LiH³⁺ at a bond length of 1.5: finding a lower bound with a short, complete proof

An electron moves around two fixed nuclei on the z axis: A, of charge 3, at z = −0.75, and B, of charge 1, at z = 0.75. Its distances are a from A and b from B. E is the ground-state energy. In atomic units, without the constant Coulomb energy between A and B,
  H = −∇²/2 + V, with V = −3/a − 1/b.
A large variational calculation gives E ≈ −5.17336 (computed), and the continuum starts at 0. The task is to prove a lower bound without a basis set, and to find an upper bound.

Use the prolate spheroidal coordinates λ = 2(a + b)/3 and μ = 2(a − b)/3, and let p = λ² − μ², so that λ ≥ 1, −1 ≤ μ ≤ 1 and V = 8μ/(3p) − 16λ/(3p). The lowest state is unique and has no nodes, so it is a function of λ and μ. With Δ = ∇²,
  |∇λ|² = 16(λ² − 1)/(9p), |∇μ|² = 16(1 − μ²)/(9p), ∇λ·∇μ = 0, Δλ = 32λ/(9p), Δμ = −32μ/(9p).

The local energy of φ = exp(−S) is
  W = Hφ/φ = V + ΔS/2 − |∇S|²/2.
For any state ψ of this form, integration by parts gives ⟨ψ|H − W|ψ⟩ = ∫|∇ψ − ψ∇φ/φ|²/2 ≥ 0, so E ≥ inf W (Barta's inequality). Here S must be finite inside the region. It may have cusps, but no kink across a surface, which would add a delta function to W. To be checked by hand, the proof must be short, so allow at most 15 terms in the numerator of W minus a constant, as one fraction in λ and μ. Limits are for ε → 0⁺. Proved bounds are rounded outwards, the window comes from the printed bounds, and its percentage is rounded up.

A beam search adds simple terms to S one at a time, within that limit, with constants sized from the variational calculation. At each step it keeps up to three forms of S, judged by their gap to the computed E and the length of the numerator, and in all it tries about 35. The steps below retrace the winning form, and show in hindsight that all but the last fall short of the final bound. Each new term is compared with others that are picked afterwards, from those that do clearly worse, or from the best few of those that are too long for the search.

Start with S = αλ + βμ, for which
  W = −8α²(λ² − 1)/(9p) − 8β²(1 − μ²)/(9p) + 16(α − 3)λ/(9p) + 8(3 − 2β)μ/(9p).
A search over simple configurations finds a few that bound inf W from above.
  At λ = 1 + ε, μ = −1 (at A), εW tends to C₁ = 8α/9 + 8β/9 − 4, which must not be negative.
  At λ = 1.5, μ = 1 (on the axis, 0.38 from B), W is W₁ = −8α²/9 + 32α/15 − 64β/45 − 64/15.
  At λ = 1, μ = 0.5 (between A and B, 0.38 from B), W is W₂ = −8β²/9 + 64α/27 − 32β/27 − 16/3.
So inf W ≤ 19W₁/20 + W₂/20 + 9C₁/5 = −38α²/45 − 2β²/45 + 2528α/675 + 128β/675 − 288/25, which is concave. Whatever the coefficients, that is at most −7.1.

Some candidates for a term γf, with all the coefficients optimized (computed):
  f | terms in the numerator | best γ | inf W
  μ³ | 8 | no gain (meaning under about 1% of what is left to gain)
  μ⁶ | 11 | −0.13 | −5.92
  ln(2 − μ²) | 13 | 0.40 | −5.57
  ln(0.3 + λ + μ) | 15 | no gain
  ln(3 + λ² − μ²) | 22 | 1.2 | −5.81
  ln(2 − μ) | 11 | 2.1 | −5.25
  μ²/λ | 13 | −0.47 | −5.67
The winning form has f = ln(2 − μ), for which Δf = (32μ/(2 − μ) − 16(1 − μ²)/(2 − μ)²)/(9p), so that S = αλ + βμ + γ ln(2 − μ) and
  W = −8α²(λ² − 1)/(9p) + 16(α − 3)λ/(9p) + 8(3 − 2β)μ/(9p) + 16γμ/(9p(2 − μ)) − 8γ(1 − μ²)/(9p(2 − μ)²) − 8(1 − μ²)(β − γ/(2 − μ))²/(9p).
A search over simple configurations finds a few that bound inf W from above.
  At λ = 1.25, μ = −0.75 (0.38 from A), W is W₁ = −α²/2 − 7β²/18 + 28βγ/99 − 56γ²/1089 + 20α/9 + 4β/3 − 584γ/1089 − 26/3.
  At λ = 1.1, μ = −1 (on the axis, 0.075 from A), W is W₂ = −8α²/9 + 1760α/189 + 1600β/189 − 1600γ/567 − 2560/63.
  At λ = 1.75, μ = 1 (on the axis, 0.56 from B), W is W₃ = −8α²/9 + 448α/297 − 256β/297 + 256γ/297 − 320/99.
So inf W ≤ 22894W₁/25725 + W₂/20 + 6179W₃/102900 = −17953α²/33075 − 11447β²/33075 + 91576βγ/363825 − 183152γ²/4002075 + 19359488α/7640325 + 11904568β/7640325 − 47618272γ/84043575 − 25311772/2546775, which is concave. Whatever the coefficients, that is at most −5.227.

Some candidates for a term δf, with all the coefficients optimized (computed):
  f | terms in the numerator | best δ | inf W
  λμ | 14 | no gain
  1/(2 − μ) | 17 | −2.7 | −5.202
  μ²/(1 + μ²) | 35 | −0.15 | −5.218
  μ³ | 15 | −0.024 | −5.213
The winning form has f = μ³, for which Δf = 32(μ − 2μ³)/(3p), so that S = αλ + βμ + γ ln(2 − μ) + δμ³.
The optimum has α ≈ 2.30, β ≈ 3.00, γ ≈ 2.14 and δ ≈ −0.0240. To leave room to round the coefficients, aim for E ≥ −5.22.

Round the coefficients to fractions one at a time, optimizing the rest again. Repeat with larger denominators, and keep the shortest proof found. With S = 2.3λ + 3.005μ + 2.145 ln(2 − μ) − 0.025μ³,
  p(V + 5.22) = 261λ²/50 − 16λ/3 + 8μ/3 − 261μ²/50
  pΔS/2 = 184λ/45 − 1232μ/225 + 4μ³/15 + 286μ/(75(2 − μ)) − 143/(75(2 − μ)²) + 143μ²/(75(2 − μ)²)
  p|∇S|²/2 = 1058(λ² − 1)/225 + 8(1 − μ²)(601/200 − 3μ²/40 − 429/(200(2 − μ)))²/9
The variables separate, as p(W + 5.22) = F + G with
  F = 1058/225 − 56λ/45 + 233λ²/450
  G = −632μ/225 − 261μ²/50 + 4μ³/15 + 286μ/(75(2 − μ)) − 143/(75(2 − μ)²) + 143μ²/(75(2 − μ)²) − 8(1 − μ²)(601/200 − 3μ²/40 − 429/(200(2 − μ)))²/9
Numerically, F is lowest near λ = 1.20, at 3.9545, and G near μ = 0.99, at −3.9492. As p > 0, it is enough to prove F ≥ 3.952 and G ≥ −3.952.
Clearing the denominators of F,
  N = 2250(F − 3.952) = 1688 − 2800λ + 1165λ²
Put λ = 1 + w, with w ≥ 0. Then
  N = 53 − 470w + 1165w²
Rounding each coefficient down gives N ≥ Q, where
  Q = 53 − 470w + 1160w²
    Its terms come closest to cancelling near w = 0.21, so try simple squares, including some that are small there, and choose among them by linear programming:
    = 23(1 − 5w)² + 30(1 − 4w)² + 105w²
Clearing the denominators of G,
  M = 45000(2 − μ)²(3.952 + G) = 28031 + 55386μ − 59252μ² − 127196μ³ + 49051μ⁴ + 72150μ⁵ − 17355μ⁶ − 900μ⁷ + 225μ⁸
Put μ = 2v − 1, with 0 ≤ v ≤ 1. Then
  M = 1260 + 105756v − 1359932v² + 5608800v³ − 8396384v⁴ + 4632960v⁵ − 304320v⁶ − 345600v⁷ + 57600v⁸
    = 40000v(1 − 6v + 5v²)²(1 − v) + 100(1 − 6v + 5v²)²(5 + 600v + 76v⁴) + 12000v(1 − 6v + 5v²)²(1 − v²) + 5v²(13 + 60v)(13 − 14v²)²/3 + 2(1 − v)³(1137 + 3045v + 1830v² + 330v³ + 9648v⁴ + 198624v⁵ + 8v⁶)/3 + 2 + 7v²/3 + 8v³ + 2v⁴/3 + 16v⁹/3
In the final forms, every term is a product of squares and of factors that are nonnegative in the allowed ranges, so W ≥ −5.22 everywhere, and E ≥ −5.22.

For an upper bound, try ψ = P exp(−S), with S = αλ and P a polynomial. With the parameters optimized (computed), a constant polynomial gives −3.4661. Add up to three more terms, one at a time, for as long as each closes at least 5% of the gap to the computed E and leaves the working short.
For the first of them, 10 candidates are tried. The best, and a few of those that do clearly worse, would give:
  μ: −4.4274
  λμ²: −3.6313
  λ: −3.4666
  λ²: −3.4665
  λμ: −4.3544
Keep μ.
The other nine are tried for the next term, and are listed in the same way:
  μ²: −5.0052
  μ⁴: −4.9270
  λ²μ²: −4.8607
Keep μ².
The other eight are tried for the next term, and are listed in the same way:
  μ³: −5.1521
  λ³: −5.0052
  μ⁴: −5.0137
  λμ²: −5.0052
Keep μ³.

Take S = 7λ/3 and P = 3 − 6μ + 10μ² − 7μ³. By the variational principle E ≤ ⟨WP² + |∇P|²/2⟩/⟨P²⟩, where ⟨X⟩ is the mean of X with weight exp(−2S). Here
  W = V + ΔS/2 − |∇S|²/2 = 8(49 − 12λ + 27μ − 49λ²)/(81p)
  P² = 9 − 36μ + 96μ² − 162μ³ + 184μ⁴ − 140μ⁵ + 49μ⁶
  |∇P|²/2 = 8(36 − 240μ + 616μ² − 600μ³ − 211μ⁴ + 840μ⁵ − 441μ⁶)/(9p)
The volume element is proportional to λ² − μ², with μ from −1 to 1 and λ from 1 to ∞. Every integrand is then a polynomial times exp(−kλ), and the integrals Aₙ of λⁿ exp(−kλ) obey Aₙ = A₀ + nAₙ₋₁/k.
With the exact means, ⟨P²⟩ ≈ 63.1809 and ⟨WP² + |∇P|²/2⟩ ≈ −325.453, which proves E ≤ −5.1511.

Together, −5.22 ≤ E ≤ −5.1511, a window of 0.0689. The continuum starts at 0, so the state is bound, and the window is at most 1.4% of its binding energy.